Anticommuting sets for the XXZ model on an infinite stub chain

Each site has a spin ½ with Pauli matrices X, Y, Z, and a string is a product of these. H is the sum of h over all shifts of the site numbers by multiples of 3. Enclose the ground-state energy per cell, e₀, for
  (a) h = 4X₁X₂ + 4Y₁Y₂ + X₁X₃ + Y₁Y₃ + 2X₃X₄ + 2Y₃Y₄ + Z₁Z₂ − 3Z₁Z₃ + Z₃Z₄
  (b) h = 3X₁X₂ + 3Y₁Y₂ + X₁X₃ + Y₁Y₃ + 4X₃X₄ + 4Y₃Y₄ − Z₁Z₂ + 3Z₁Z₃ + 2Z₃Z₄

Bounds are rounded outwards (lower ones down, upper ones up). Percentages come from the rounded numbers as printed.

(a) Giving each term its own lowest eigenvalue, e₀ ≥ −19. After averaging the state over shifts, a string and its shifts have the same mean. These terms anticommute:
  X₁X₂ with Y₁Y₃, Z₁Z₃
  Y₁Y₂ with X₁X₃, Z₁Z₃
  X₁X₃ with Y₃Y₄, Z₁Z₂, Z₃Z₄
  Y₁Y₃ with X₃X₄, Z₁Z₂, Z₃Z₄
  X₃X₄ with Z₁Z₃, Y₄Y₅, Y₄Y₆, Z₄Z₅, Z₄Z₆
  Y₃Y₄ with Z₁Z₃, X₄X₅, X₄X₆, Z₄Z₅, Z₄Z₆
  Z₃Z₄ with X₄X₅, Y₄Y₅, X₄X₆, Y₄Y₆
A sum Σ aP of mutually anticommuting strings squares to Σ a², so it is at least −√(Σ a²). Splitting the terms into such groups,
  2X₃X₄ + Z₄Z₅ + Y₄Y₆ ≥ −√(4 + 1 + 1) = −√6
  Z₃Z₄ + 4Y₄Y₅ + X₄X₆ ≥ −√(1 + 16 + 1) = −3√2
  2Y₃Y₄ + 4X₄X₅ − 3Z₄Z₆ ≥ −√(4 + 16 + 9) = −√29
and e₀ ≥ −3√2 − √6 − √29 ≥ −12.0773.

Putting a = ⟨P⟩ gives Σ⟨P⟩² ≤ 1 on any such set. These inequalities can be added with weights, even where the sets overlap. The weighted sets
  3 × {Z₃Z₄, Y₄Y₅, X₄X₆}
  4 × {X₃X₄, Y₄Y₅, Z₄Z₆}
  6 × {Y₃Y₄, X₄X₅, Z₄Z₆}
  2 × {X₃X₄, Y₄Y₆, Z₄Z₅}
  1 × {Z₃Z₄, X₄X₅, Y₄Y₆}
add up to 7⟨X₁X₂⟩² + 7⟨Y₁Y₂⟩² + 3⟨X₁X₃⟩² + 3⟨Y₁Y₃⟩² + 6⟨X₃X₄⟩² + 6⟨Y₃Y₄⟩² + 2⟨Z₁Z₂⟩² + 10⟨Z₁Z₃⟩² + 4⟨Z₃Z₄⟩² ≤ 16. By Cauchy–Schwarz, with each squared coupling divided by its coefficient in that sum,
  ⟨h⟩² ≤ 16·(16/7 + 16/7 + 1/3 + 1/3 + 4/6 + 4/6 + 1/2 + 9/10 + 1/4) = 4604/35,
so e₀ ≥ −11.4693.

For an upper bound, start from the uniform mixture with Z₁Z₂ = Z₃Z₄ = −1, Z₁Z₃ = 1, repeated every three sites. With c = cos θ and s = sin θ, U = exp(iθG/2) has U†PU = cP + i·sPG if P anticommutes with G. Apply U, with all its repeats, in turn for
  G = Z₃X₄Y₅, c₁ = 3/5, s₁ = 4/5
  G = X₃Y₄Z₅, c₂ = 12/13, s₂ = −5/13
Only products of the fixed strings have nonzero means in the starting state, so ⟨X₁X₂⟩ = −s₁ = −4/5, ⟨Y₁Y₂⟩ = −s₁c₂ = −48/65, ⟨X₁X₃⟩ = ⟨Y₁Y₃⟩ = 0, ⟨X₃X₄⟩ = s₂ = −5/13, ⟨Y₃Y₄⟩ = c₁s₂ = −3/13, ⟨Z₁Z₂⟩ = −c₂ = −12/13, ⟨Z₁Z₃⟩ = c₁c₂² = 432/845, ⟨Z₃Z₄⟩ = −c₁ = −3/5. This gives ⟨h⟩ = 4·(−4/5) + 4·(−48/65) + 2·(−5/13) + 2·(−3/13) − 12/13 − 3·(432/845) − 3/5 = −8823/845 ≤ −10.4414.

Hence −11.4693 ≤ e₀ ≤ −10.4414, a gap of 9.8% of the trial energy's depth below the spectrum's mean (at 0). A ring of 12 sites gives −10.967 (uncertified).

(b) Term by term, e₀ ≥ −22. Grouping the terms,
  −Z₁Z₂ + X₁X₃ ≥ −√(1 + 1) = −√2
  Y₁Y₃ + 2Z₃Z₄ ≥ −√(1 + 4) = −√5
  4X₃X₄ + 3Y₄Y₅ ≥ −√(16 + 9) = −5
  4Y₃Y₄ + 3X₄X₅ + 3Z₄Z₆ ≥ −√(16 + 9 + 9) = −√34
and e₀ ≥ −5 − √2 − √5 − √34 ≥ −14.4813.

The weighted sets
  1 × {Z₃Z₄, Y₄Y₅, X₄X₆}
  1 × {X₃X₄, Y₄Y₅, Z₄Z₆}
  2 × {Y₃Y₄, X₄X₅, Z₄Z₆}
  1 × {X₃X₄, Y₄Y₆, Z₄Z₅}
add up to 2⟨X₁X₂⟩² + 2⟨Y₁Y₂⟩² + ⟨X₁X₃⟩² + ⟨Y₁Y₃⟩² + 2⟨X₃X₄⟩² + 2⟨Y₃Y₄⟩² + ⟨Z₁Z₂⟩² + 3⟨Z₁Z₃⟩² + ⟨Z₃Z₄⟩² ≤ 5. By Cauchy–Schwarz,
  ⟨h⟩² ≤ 5·(9/2 + 9/2 + 1 + 1 + 16/2 + 16/2 + 1 + 9/3 + 4) = 175,
so e₀ ≥ −5√7 ≥ −13.2288.

For an upper bound, start from the uniform mixture with Y₁Y₂ = Y₁Y₃ = Y₃Y₄ = −1, repeated every three sites. Apply U, with all its repeats, in turn for
  G = X₃Z₄Y₅, c₁ = 3/5, s₁ = 4/5
  G = Y₃Z₄X₅, c₂ = 12/13, s₂ = 5/13
  G = Z₁Y₂X₃, c₃ = 40/41, s₃ = 9/41
Then ⟨X₁X₂⟩ = −s₂ = −5/13, ⟨Y₁Y₂⟩ = −c₁c₃ = −24/41, ⟨X₁X₃⟩ = −c₁s₃ = −27/205, ⟨Y₁Y₃⟩ = −c₁²c₂ = −108/325, ⟨X₃X₄⟩ = −s₁c₃ = −32/41, ⟨Y₃Y₄⟩ = −c₂c₃² = −19200/21853, ⟨Z₁Z₂⟩ = −c₁s₂c₃ = −120/533, ⟨Z₁Z₃⟩ = −c₁c₂s₃ = −324/2665, ⟨Z₃Z₄⟩ = −s₁c₂c₃ = −384/533. This gives ⟨h⟩ = 3·(−5/13) + 3·(−24/41) − 27/205 − 108/325 + 4·(−32/41) + 4·(−19200/21853) + 120/533 + 3·(−324/2665) + 2·(−384/533) ≤ −11.5907.

Hence −13.2288 ≤ e₀ ≤ −11.5907, a gap of 14% of the trial energy's depth below the spectrum's mean (at 0). A ring of 12 sites gives −11.968.